BeB⁸⁺ at a bond length of 0.4: a moment bootstrap for the energy, and which identities to add

An electron moves around two fixed nuclei on the z axis: A, of charge 5, at z = −0.2, and B, of charge 4, at z = 0.2. The boron nucleus is A, not B. The electron's distances are a from A and b from B. E is the ground-state energy. In atomic units, without the constant Coulomb energy between A and B,
  H = −∇²/2 + V, with V = −5/a − 4/b.
A large variational calculation gives E ≈ −23.6986 (computed), and the continuum starts at 0. The task is to prove a lower bound without a basis set.

Use the prolate spheroidal coordinates λ = 5(a + b)/2 and μ = 5(a − b)/2, and let p = λ² − μ², so that λ ≥ 1, −1 ≤ μ ≤ 1 and V = 5μ/p − 45λ/p. The lowest state is unique and has no nodes, so it is a function of λ and μ. With Δ = ∇²,
  |∇λ|² = 25(λ² − 1)/p, |∇μ|² = 25(1 − μ²)/p, ∇λ·∇μ = 0, Δλ = 50λ/p, Δμ = −50μ/p.

Let ψ be the lowest state, ⟨X⟩ the mean of X with weight |ψ|², and g = ∇ ln ψ. For any function f, ⟨f(H − E)⟩ = 0, which after integrating by parts reads
  ⟨f|g|²/2 + f(V − E) − Δf/4⟩ = 0.
For any vector field Y, integrating by parts gives
  ⟨Y·g + div Y/2⟩ = 0,
where div(h∇v) = ∇h·∇v + hΔv. Here Y and ∇f must stay bounded near the charges, have no jumps, and grow at most like a power, so that no boundary term is left. The bootstrap keeps a few of these identities, forgets that they come from a wave function, and allows any probability distribution of the configuration and of g that satisfies them. The bound is the lowest energy of any allowed distribution. An identity that this distribution already satisfies can't improve it alone. One that it violates may not either, if other distributions tie with it. To prove a bound, add the identities with multipliers, so that f and Y become sums. Completing the square in g gives
  ⟨f(V − E) − Δf/4 + div Y/2 − |Y|²/(2f)⟩ ≤ 0, provided that f ≥ 0.
So if the function in these brackets is nowhere negative with E₀ in place of E, then (E − E₀)⟨f⟩ ≥ 0, and E ≥ E₀. “Proved” means that this was verified rigorously for all configurations by Bernstein subdivision. Proved bounds are rounded down, and the gaps and their percentages come from the bounds and E as printed. Limits are for ε → 0⁺, and a vanishing probability can still add to a mean that is large there. The distributions are rounded, so they meet even the kept identities only to within about 3% of their terms.

Each round scans a list of 28 simple identities for single additions, taking each f with its matching Y. It also looks for groups, by adding all the identities up to some degree and, if they gain, dropping the least useful in turn. It sets aside additions that gain too little, are numerically doubtful, or would bring more than 6 new identities or 17 in all. Of the rest it keeps the one with the largest estimate of ln(old gap/new gap)/(n + 1), even if another has a better bound. Here n is the number of identities added, and the gap is to the computed E. Any other additions shown are picked afterwards, and only if their bounds are worse and don't nearly tie. The tests on the distributions also come afterwards, and play no part in the choice.

Start with (1) and (2):
  (1) f = 1: ⟨|g|²⟩/2 + 5⟨μ/p⟩ − 45⟨λ/p⟩ − E = 0.
  (2) Y = ∇λ: ⟨∇λ·g⟩ + 25⟨λ/p⟩ = 0.
With f = 1 and Y = 2∇λ, E ≥ −50 is proved, which leaves a gap of 26 to the computed E.
The allowed distribution with the lowest energy is about this one (computed), which no wave function has:
  probability 1 at λ = 1/ε + 1, μ = 0 (far away, in the midplane), with g = −2∇λ
  probability 4ε at λ = 1, μ = ε − 1 (at A), with g = −2∇λ

Round 1. Some of the candidate identities, tested on this distribution with E = −50:
  (3) Y = μ∇μ: ⟨μ∇μ·g⟩ + 25⟨1/p⟩/2 − 75⟨μ²/p⟩/2 = 0.
    Here the left side is 0 + 25.0 − 75.0 ≈ −50.0.
  (4) f = λ: ⟨λ|g|²⟩/2 − 25⟨λ/p⟩/2 − 45⟨λ²/p⟩ + 5⟨λμ/p⟩ − E⟨λ⟩ = 0.
    Here the left side tends to +∞.
  (5) Y = λ∇λ: ⟨λ∇λ·g⟩ + 75⟨λ²/p⟩/2 − 25⟨1/p⟩/2 = 0.
    Here the left side tends to −∞.
  (6) f = μ: ⟨μ|g|²⟩/2 + 25⟨μ/p⟩/2 − 45⟨λμ/p⟩ + 5⟨μ²/p⟩ − E⟨μ⟩ = 0.
    Here the left side is 0 − 25.0 + 90.0 + 10.0 + 0 ≈ 75.0.
  (7) Y = μ∇λ: ⟨μ∇λ·g⟩ + 25⟨λμ/p⟩ = 0.
    Here the left side is 0 − 50.0 ≈ −50.0.
  (8) Y = ∇μ: ⟨∇μ·g⟩ − 25⟨μ/p⟩ = 0.
    Here the left side is 0 + 50.0 ≈ 50.0.
Adding identities to those kept so far would give (computed):
  (3): E ≥ −26.2
  (4) and (5): E ≥ −48.0
  (6) and (7): E ≥ −43.7
  (8): E ≥ −40.5
Keep (3). With f = 1 and Y = 1.33∇λ − 0.8μ∇μ, E ≥ −26.2 is proved, which leaves a gap of 2.5.
The allowed distribution with the lowest energy is about this one (computed), which no wave function has:
  probability 1 at λ = 1.45, μ = −0.68 (0.15 from A), with g = −1.33∇λ − 0.544∇μ

Round 2. Some of the candidate identities, tested on this distribution with E = −26.2:
  (7) as above.
    Here the left side is 15.2 − 15.0 ≈ 0.2.
  (8) as above.
    Here the left side is −4.5 + 10.4 ≈ 5.9.
Adding identities to those kept so far would give (computed):
  (7): no gain (meaning under about 1% of what is left to gain)
  (8): E ≥ −24.76
Keep (8). With f = 1 and Y = 1.27∇λ + (0.26 − 0.63μ)∇μ, E ≥ −24.78 is proved, which leaves a gap of 1.1.
The allowed distribution with the lowest energy is about this one (computed), which no wave function has:
  probability 0.89 at λ = 1.47, μ = −0.61 (0.17 from A), with g = −1.27∇λ − 0.644∇μ
  probability 0.11 at λ = 1.46, μ = 1 (on the axis, 0.092 from B), with g = −1.27∇λ + 0.37∇μ

Round 3. Some of the candidate identities, tested on this distribution with E = −24.78:
  (9) Y = μ²∇μ: ⟨μ²∇μ·g⟩ + 25⟨μ/p⟩ − 50⟨μ³/p⟩ = 0.
    Here the left side is −1.87 − 5.16 + 0.79 ≈ −6.24.
  (7) as above.
    Here the left side is 7.69 − 7.61 ≈ 0.08.
  (10) Y = λ∇μ: ⟨λ∇μ·g⟩ − 25⟨λμ/p⟩ = 0.
    Here the left side is −7.39 + 7.61 ≈ 0.22.
  (11) f = λμ: ⟨λμ|g|²⟩/2 + 5⟨λμ²/p⟩ − 45⟨λ²μ/p⟩ − E⟨λμ⟩ = 0.
    Here the left side is −8.7 + 2.1 + 20.2 − 15.8 ≈ −2.2.
  (12) Y = λμ∇λ: ⟨λμ∇λ·g⟩ + 75⟨λ²μ/p⟩/2 − 25⟨μ/p⟩/2 = 0.
    Here the left side is 11.3 − 16.8 + 2.6 ≈ −2.9.
Adding identities to those kept so far would give (computed):
  (9): E ≥ −24.37
  (7): no gain
  (10): no gain
  (11) and (12): no gain
Keep (9). With f = 1 and Y = 1.26∇λ + (0.27 − 0.65μ − 0.1μ²)∇μ, E ≥ −24.38 is proved, which leaves a gap of 0.68.

Round 4. Some of the candidate identities:
  (13) f = μ²: ⟨μ²|g|²⟩/2 − 25⟨1/p⟩/2 + 75⟨μ²/p⟩/2 − 45⟨λμ²/p⟩ + 5⟨μ³/p⟩ − E⟨μ²⟩ = 0.
  (14) f = λ²: ⟨λ²|g|²⟩/2 + 25⟨1/p⟩/2 − 75⟨λ²/p⟩/2 − 45⟨λ³/p⟩ + 5⟨λ²μ/p⟩ − E⟨λ²⟩ = 0.
  (15) Y = μ²∇λ: ⟨μ²∇λ·g⟩ + 25⟨λμ²/p⟩ = 0.
  (16) Y = λ²∇λ: ⟨λ²∇λ·g⟩ + 50⟨λ³/p⟩ − 25⟨λ/p⟩ = 0.
Adding identities to those kept so far would give (computed):
  (5), (13), (14) and (15): E ≥ −23.80
  (14) and (16): no gain
  (7): no gain
  (13) and (15): E ≥ −24.19
  (4) and (5): E ≥ −24.26
Keep (5), (13), (14) and (15). Leaving one of them out would give, for example (computed):
  (5), (13) and (14) alone: E ≥ −23.93
  (5), (14) and (15) alone: E ≥ −23.96
With f = 1 + 0.012λ² + 0.105μ² and Y = (1.1426 + 0.11λ + 0.12μ²)∇λ + (0.281 − 0.5655μ − 0.066μ²)∇μ, E ≥ −23.799 is proved, which leaves a gap of 0.10.
The allowed distribution with the lowest energy is about this one (computed), which no wave function has:
  probability 0.375 at λ = 1.24, μ = −0.44 (0.16 from A), with g = −1.25∇λ − 0.498∇μ
  probability 0.27 at λ = 2.67, μ = −0.37 (0.46 from A), with g = −1.32∇λ − 0.437∇μ
  probability 0.19 at λ = 1.25, μ = 0.69 (0.11 from B), with g = −1.25∇λ + 0.13∇μ
  probability 0.14 at λ = 1.58, μ = −1 (on the axis, 0.12 from A), with g = −1.27∇λ − 0.688∇μ
  probability 0.025 at λ = 2.3, μ = −1 (on the axis, 0.26 from A), with g = −1.3∇λ − 0.668∇μ

Round 5. Some of the candidate identities, tested on this distribution with E = −23.799:
  (17) f = μ³: ⟨μ³|g|²⟩/2 − 75⟨μ/p⟩/2 + 75⟨μ³/p⟩ − 45⟨λμ³/p⟩ + 5⟨μ⁴/p⟩ − E⟨μ³⟩ = 0.
    Here the left side is −3.29 + 4.34 − 5.07 + 5.58 + 0.75 − 3.53 ≈ −1.22.
  (4) as above.
    Here the left side is 26.6 − 10.4 − 55.9 − 1.0 + 40.5 ≈ −0.2.
  (7) as above.
    Here the left side is 8.09 − 5.02 ≈ 3.07.
  (18) Y = μ³∇λ: ⟨μ³∇λ·g⟩ + 25⟨λμ³/p⟩ = 0.
    Here the left side is 5.04 − 3.10 ≈ 1.94.
  (6) as above.
    Here the left side is −5.54 − 1.45 + 9.03 + 1.21 − 7.11 ≈ −3.86.
  (10) as above.
    Here the left side is −4.07 + 5.02 ≈ 0.95.
Adding identities to those kept so far would give (computed):
  (4): E ≥ −23.786
  (7): E ≥ −23.791
  (6) and (7): E ≥ −23.791
  (10): E ≥ −23.789
  (17) and (18): E ≥ −23.761
Keep (17) and (18). Leaving one of them out would give, for example (computed):
  (17) alone: E ≥ −23.793
  (18) alone: E ≥ −23.790
With f = 1 + 0.012λ² + 0.133μ² + 0.03μ³ and Y = (1.1409 + 0.11λ + 0.158μ² + 0.04μ³)∇λ + (0.2835 − 0.5395μ − 0.0252μ²)∇μ, E ≥ −23.764 is proved, which leaves a gap of 0.065.
The allowed distribution with the lowest energy is about this one (computed), which no wave function has:
  probability 0.306 at λ = 1.26, μ = −0.57 (0.14 from A), with g = −1.25∇λ − 0.552∇μ
  probability 0.29 at λ = 2.62, μ = −0.42 (0.44 from A), with g = −1.32∇λ − 0.458∇μ
  probability 0.25 at λ = 1.22, μ = 0.47 (0.15 from B), with g = −1.25∇λ − 0.023∇μ
  probability 0.094 at λ = 1.51, μ = −1 (on the axis, 0.10 from A), with g = −1.26∇λ − 0.706∇μ
  probability 0.053 at λ = 1.65, μ = 1 (on the axis, 0.13 from B), with g = −1.27∇λ + 0.24∇μ
  probability 0.007 at λ = 2.3, μ = −1 (on the axis, 0.26 from A), with g = −1.3∇λ − 0.684∇μ

Round 6. Some of the candidate identities, tested on this distribution with E = −23.764:
  (4) as above.
    Here the left side is 26.3 − 10.3 − 55.6 − 0.9 + 40.3 ≈ −0.2.
  (19) f = λ³: ⟨λ³|g|²⟩/2 + 75⟨λ/p⟩/2 − 75⟨λ³/p⟩ − 45⟨λ⁴/p⟩ + 5⟨λ³μ/p⟩ − E⟨λ³⟩ = 0.
    Here the left side is 125 + 31 − 153 − 169 − 3 + 165 ≈ −4.
  (20) Y = λ³∇λ: ⟨λ³∇λ·g⟩ + 125⟨λ⁴/p⟩/2 − 75⟨λ²/p⟩/2 = 0.
    Here the left side is −186 + 234 − 46 ≈ 2.
  (16) as above.
    Here the left side is −82 + 102 − 21 ≈ −1.
  (7) as above.
    Here the left side is 6.15 − 4.31 ≈ 1.84.
  (10) as above.
    Here the left side is −4.02 + 4.31 ≈ 0.29.
Adding identities to those kept so far would give (computed):
  (4), (16), (19) and (20): E ≥ −23.744
  (7): E ≥ −23.761
  (10): E ≥ −23.760
  (4): E ≥ −23.755
Keep (4), (16), (19) and (20). Leaving one of them out would give, for example (computed):
  (4), (19) and (20) alone: E ≥ −23.755
With f = 1 + 0.22λ − 0.137λ² + 0.1436μ² + 0.02613λ³ + 0.032μ³ and Y = (1.2078 + 0.288λ − 0.17λ² + 0.183μ² + 0.036λ³ + 0.04μ³)∇λ + (0.3073 − 0.5838μ − 0.028μ²)∇μ, E ≥ −23.746 is proved, which leaves a gap of 0.047.
One more round was tried, but did not end in a better proved bound.

With 15 identities, the gap is 0.18% of the first one, and 0.20% of the binding energy.